Casimir inequalities for a spin-1 Heisenberg strip with two sites, one triangle and one square per cell

Each cell n ∈ ℤ has spins aₙ and bₙ of length 1 (ħ = 1), and

H = Σₙ [aₙ·bₙ + aₙ·aₙ₊₁ + aₙ·aₙ₊₂ + bₙ·bₙ₊₁].

Bound the ground-state energy per cell, e, in exact rationals by adding angular momenta.

Bounds and percentage ranges are rounded outwards (lower ends down, upper ends up), but a fraction's decimal after ≈ is rounded to the nearest. The gap and percentages come from the printed bounds.

Averaged over n, let x = ⟨aₙ·bₙ⟩, y = ⟨aₙ·aₙ₊₁⟩, z = ⟨aₙ·aₙ₊₂⟩ and u = ⟨bₙ·bₙ₊₁⟩, so that e = x + y + z + u. A block here is two groups of spins, with one coupling inside each and one between them. The pairs in a group of total length A add up to [A(A + 1) − Σs(s + 1)]/2, and groups of lengths A ≥ B have a scalar product in [−B(A + 1), AB]. A block's lowest level, averaged over its images under the lattice's symmetries, is a linear inequality on the means, and a linear program combines these.

Single bonds give x ≥ −2, y ≥ −2, z ≥ −2 and u ≥ −2, so e ≥ −2 − 2 − 2 − 2 = −8.

Blocks of three spins:
- b₂·(b₁ + a₂) ≥ −1×(2 + 1), so x + u ≥ −3 (the last optimum had −4).
- With a₁ + a₃ of length 0, 1 or 2, a₂·(a₁ + a₃) + 2 a₁·a₃ is at least 0 − 4 = −4, −2 − 2 = −4 or −3 + 2 = −1, so y + z ≥ −2 (was −4).
Then e = (x + u) + (y + z) ≥ −3 − 2 = −5. An optimal point is x = −3/2, y = −1, z = −1, u = −3/2.

Blocks of four spins:
- a₃·(a₁ + b₃ + a₅) ≥ −1×(3 + 1), so x + 2z ≥ −4.
- b₂·(b₁ + a₂ + b₃) ≥ −1×(3 + 1), so x + 2u ≥ −4 (was −9/2).
- With a₂ + a₃ of length 0, 1 or 2, 2 (a₁ + a₄)·(a₂ + a₃) + 3 a₂·a₃ is at least 0 − 6 = −6, −6 − 3 = −9 or −12 + 3 = −9, so 7y + 4z ≥ −9 (was −11).
Then e = (3/14)(x + 2z) + (4/7)(x + u) + (3/14)(x + 2u) + (1/7)(7y + 4z) ≥ −6/7 − 12/7 − 6/7 − 9/7 = −33/7 ≈ −4.7143. An optimal point is x = −2, y = −5/7, z = −1, u = −1. Such blocks of five or six gain nothing in x, y, z and u alone.

Bring in the uncoupled p = ⟨aₙ·bₙ₊₁ + bₙ·aₙ₊₁⟩/2, which must cancel in the end:
- With a₁ + a₂ and b₁ + b₂ of lengths (0, 0), (0, 1), (0, 2), (1, 0), (1, 1), (1, 2), (2, 0), (2, 1) or (2, 2), 2 (a₁ + a₂)·(b₁ + b₂) + a₁·a₂ + 3 b₁·b₂ is at least −8, −5, 1, −7, −8, −4, −5, −8 or −8, so 4x + y + 3u + 4p ≥ −8.
- With a₁ + a₃ of length 0, 1 or 2, −b₂·(a₁ + a₃) + a₁·a₃ is at least 0 − 2 = −2, −1 − 1 = −2 or −2 + 1 = −1, so z − 2p ≥ −2.
Then e = (4/25)(4x + y + 3u + 4p) + (1/10)(x + 2z) + (13/50)(x + 2u) + (3/25)(7y + 4z) + (8/25)(z − 2p) ≥ −32/25 − 2/5 − 26/25 − 27/25 − 16/25 = −111/25 = −4.44. An optimal point is x = −26/25, y = −11/25, z = −37/25, u = −37/25, p = 13/50.

Bring in the uncoupled q = ⟨aₙ·bₙ₊₂ + bₙ·aₙ₊₂⟩/2 and r = ⟨bₙ·bₙ₊₂⟩, which must cancel in the end:
- With b₁ + a₂ + b₂ + a₃ of length 0, 1, 2, 3 or 4, 2 a₁·(b₁ + a₂ + b₂ + a₃) + b₁·a₂ + b₁·b₂ + b₁·a₃ + a₂·b₂ + a₂·a₃ + b₂·a₃ is at least −4, −7, −7, −6 or −4, so 3x + 3y + 2z + u + 4p + q ≥ −7.
- Of the 15 choices of length for a₁ + a₂ + b₂ + a₃ and b₁ + b₃, 2 (b₁ + b₃)·(a₁ + a₂ + b₂ + a₃) + 3 (a₁·a₂ + a₁·b₂ + a₁·a₃ + a₂·b₂ + a₂·a₃ + b₂·a₃) + b₁·b₃ is least at (0, 0), (1, 1), (1, 2) and (2, 2), the first giving 0 − 12 − 2 = −14, so 7x + 6y + 3z + 4u + 10p + 4q + r ≥ −14.
- With b₁ + a₂ + a₃ of length 0, 1, 2 or 3, 3 a₁·(b₁ + a₂ + a₃) + b₁·a₂ + b₁·a₃ + a₂·a₃ is at least 0 − 3 = −3, −6 − 2 = −8, −9 + 0 = −9 or −12 + 3 = −9, so 3x + 4y + 3z + p + q ≥ −9.
- With b₁ + a₂ + b₃ of length 0, 1, 2 or 3, 3 b₂·(b₁ + a₂ + b₃) + b₁·a₂ + b₁·b₃ + a₂·b₃ is at least 0 − 3 = −3, −6 − 2 = −8, −9 + 0 = −9 or −12 + 3 = −9, so 3x + 6u + 2p + r ≥ −9.
- With a₃ + b₃ of length 0, 1 or 2, −b₁·(a₃ + b₃) + a₃·b₃ is at least 0 − 2 = −2, −1 − 1 = −2 or −2 + 1 = −1, so x − q − r ≥ −2.
Then e = (9/97)(3x + 3y + 2z + u + 4p + q) + (1/97)(7x + 6y + 3z + 4u + 10p + 4q + r) + (2/97)(3x + 4y + 3z + p + q) + (14/97)(3x + 6u + 2p + r) + (15/97)(x − q − r) + (8/97)(7y + 4z) + (38/97)(z − 2p) ≥ −63/97 − 14/97 − 18/97 − 126/97 − 30/97 − 72/97 − 76/97 = −399/97 ≈ −4.1134. An optimal point is x = −515/388, y = −57/97, z = −237/194, u = −379/388, p = 151/388, q = 59/97, r = 25/388.

All two-group blocks of up to six among nine consecutive spins (ordered a₁, b₁, a₂, …), with 13 unknowns, give e ≥ −3.8398 from 11 inequalities, a separate certificate that is not printed. The uncoupled p, q and r were picked with hindsight, by trying subsets of the means in this program's certificate.

From above, take products of blocks in which two groups at full length are coupled to their least total spin. The projection theorem gives the moments, and a bond between blocks has their product. Periods of 1, 2, 3 and 4 cells were searched.
- Single spins, repeated every two cells: point a₁, b₂ up and b₁, a₂ down. Then x = −1, y = −1, z = 1 and u = −1, so e ≤ −2.
- Pairs, repeated every three cells: couple a₃ with b₃ to a singlet, so that ⟨a₃·b₃⟩ = −2; point a₁, b₂ up and b₁, a₂ down. Then x = (−2×1 − 2)/3 = −4/3, y = (−1 + 2×0)/3 = −1/3, z = (2×0 − 1)/3 = −1/3 and u = (−1 + 2×0)/3 = −1/3, so e ≤ −7/3 ≈ −2.3333.
- Up to four spins, repeated every two cells: couple a₁ + b₂ (spin 2) with b₁ + a₂ (spin 2) to a singlet, so that, for example, ⟨a₁·b₁⟩ = −3/2. Then x = −3/2, y = (−3/2 + 0)/2 = −3/4, z = 0 and u = (−3/2 + 0)/2 = −3/4, so e ≤ −3.

Numerically, locally translation-invariant density matrices on 7 spins certify e ≥ −3.693 (1 s for the best cluster tried), and a matrix-product state of bond dimension 32 certifies e ≤ −3.375 (2 s). The gap between the rational bounds −3.8398 (from all two-group blocks) and −3 is 0.840, about 25% of |e| ≈ 3.375. By the numerical bounds, the rational lower bound's own error is 17 to 56% of that gap.

The matrix-product state has x = −1.352, y = −0.752, z = −0.306, u = −0.965, p = 0.585, q = 0.058 and r = 0.114 (uncertified). Its excess over −399/97, which includes its own error, is the sum of each inequality's slack times its multiplier:

inequality | slack | multiplier | product
3x + 3y + 2z + u + 4p + q ≥ −7 | 1.509 | 9/97 | 0.140
7x + 6y + 3z + 4u + 10p + 4q + r ≥ −14 | 1.442 | 1/97 | 0.015
3x + 4y + 3z + p + q ≥ −9 | 1.661 | 2/97 | 0.034
3x + 6u + 2p + r ≥ −9 | 0.438 | 14/97 | 0.063
x − q − r ≥ −2 | 0.476 | 15/97 | 0.074
7y + 4z ≥ −9 | 2.512 | 8/97 | 0.207
z − 2p ≥ −2 | 0.524 | 38/97 | 0.205

These products, from the rounded means, add up to 0.738.

With coupling J on the u bonds, e = x + y + z + Ju. Keep to coupled pairs. Other blocks then matter too:
- a₃·(a₁ + a₅) ≥ −1×(2 + 1), so z ≥ −3/2.
- b₂·(b₁ + b₃) ≥ −1×(2 + 1), so u ≥ −3/2.

J | optimal x, y, z, u | e ≥
0 to 11/7 | −2, −5/7, −1, −1 | −26/7 − J
11/7 to 4 | −1, −3/7, −3/2, −3/2 | −41/14 − (3/2)J